Is the ground state in a magnetic field rotationally symmetric?

(a) A particle in the plane has H = −∇² − BL + B²r²/4 + v, with L its angular momentum, B = 4 and v = 2r⁴ + 8/r. Let E(m) be its lowest energy with L = m. Without a field the ground state has m = 0. Prove or refute that it still has.
(b) As in (a), with B = 6.
(c) As in (a), with B = 10.

Bounds are rounded outwards (lower ones down, upper ones up). Differences and percentages come from the rounded numbers as printed.

(a) For ψ = rᵐe^(imθ)f(r) with m ≥ 0, f is a radial function in 2m + 2 dimensions with V = v + B²r²/4 − mB, and E(−m) = E(m) + 2mB.

For m = 2, V = 2r⁴ + 4r² − 8 + 8/r. The state f = e^(−a²r²/2) has ⟨rⁿ⁺²⟩/⟨rⁿ⟩ = (n + 6)/(2a²) and ⟨r⟩ = 15√π/(16a), and kinetic energy 3a². So ⟨H⟩ = 3a² + 24/a⁴ + 12/a² − 8 + 3√π·a, which has a minimum near a = 1.60, and a = 5/3 gives E(2) ≤ 25/3 + 1944/625 + 108/25 − 8 + 5√π = 14557/1875 + 5√π < 16.63.

For m = 0, V = 2r⁴ + 4r² + 8/r. For real W(r), integrating ‖ψ′ + Wψ‖² by parts gives H = A†A + U, with A = d/dr + W and U = V + div W − W², where div W = W′ + W/r (it is enough to treat ψ that vanish near r = 0). As A†A ≥ 0, E(0) ≥ inf U, and a number lies under U if the difference can be written with no negative term. With W = br + a, U = 2r⁴ + (4 − b²)r² − 2abr + 2b − a² + (a + 8)/r, and inf U is largest near a = −3.44 and b = 4.69. For W = 9r/2 − 13/4,
  div W = 9 − 13/(4r) and W² = 81r²/4 − 117r/4 + 169/16
  U = 2r⁴ − 65r²/4 + 117r/4 − 25/16 + 19/(4r)
  r(U − 109/6) = 2r⁵ − 65r³/4 + 117r²/4 − 947r/48 + 19/4 = (r − 1)²[(r − 3/4)²(2r + 5) + 2(r − 31/32)² + 31/512] + r/48 ≥ 0
so E(0) ≥ 109/6 > 18.16.

So the claim is false. Uncertified, the levels for m = 0 to 4 are 18.557, 16.321, 16.233, 17.213 and 18.855. The proved E(0) − E(2) ≥ 18.16 − 16.63 = 1.53 is 66% of the numerical difference.

(b) For m = 2, V = 2r⁴ + 9r² − 12 + 8/r. The state f = e^(−a²r²/2) has ⟨rⁿ⁺²⟩/⟨rⁿ⟩ = (n + 6)/(2a²) and ⟨r⟩ = 15√π/(16a), and kinetic energy 3a². So ⟨H⟩ = 3a² + 24/a⁴ + 27/a² − 12 + 3√π·a, which has a minimum near a = 1.75, and a = 5/3 gives E(2) ≤ 25/3 + 1944/625 + 243/25 − 12 + 5√π = 17182/1875 + 5√π < 18.03.

For m = 0, V = 2r⁴ + 9r² + 8/r. With W = ar², U = (2 − a²)r⁴ + 9r² + 3ar + 8/r, and inf U is largest near a = 1.41. For W = 4r²/3,
  div W = 4r and W² = 16r⁴/9
  U = 2r⁴/9 + 9r² + 4r + 8/r
  r(U − 37/2) = 2r⁵/9 + 9r³ + 4r² − 37r/2 + 8 = r(r − 3/4)²(2r²/9 + r/3 + 75/8) + (143/8)(r − 2/3)² + 23r/384 + 1/18 ≥ 0
so E(0) ≥ 37/2 = 18.5.

So the claim is false. Uncertified, the levels for m = 0 to 4 are 22.445, 18.757, 17.643, 17.679 and 18.377. The proved E(0) − E(2) ≥ 18.5 − 18.03 = 0.47 is 9.8% of the numerical difference.

(c) For m = 4, V = 2r⁴ + 25r² − 40 + 8/r. The state f = e^(−a²r²/2) has ⟨rⁿ⁺²⟩/⟨rⁿ⟩ = (n + 10)/(2a²) and ⟨r⟩ = 315√π/(256a), and kinetic energy 5a². So ⟨H⟩ = 5a² + 60/a⁴ + 125/a² − 40 + 35√π·a/16, which has a minimum near a = 2.24, and a = 7/3 gives E(4) ≤ 245/9 + 4860/2401 + 1125/49 − 40 + 245√π/48 < 21.26.

For m = 0, V = 2r⁴ + 25r² + 8/r. With W = ar, U = 2r⁴ + (25 − a²)r² + 2a + 8/r, and inf U is largest near a = 2.79. For W = 3r,
  div W = 6 and W² = 9r²
  U = 2r⁴ + 16r² + 6 + 8/r
  r(U − 126/5) = 2r⁵ + 16r³ − 96r/5 + 8 = r(r − 2/3)²(2r² + 8r/3 + 56/3) + (640/27)(r − 29/50)² + 88/3375 ≥ 0
so E(0) ≥ 126/5 = 25.2.

So the claim is false. Uncertified, the levels for m = 0 to 5 are 31.067, 24.937, 22.480, 21.399, 21.016 and 21.069. The proved E(0) − E(4) ≥ 25.2 − 21.26 = 3.94 is 39% of the numerical difference.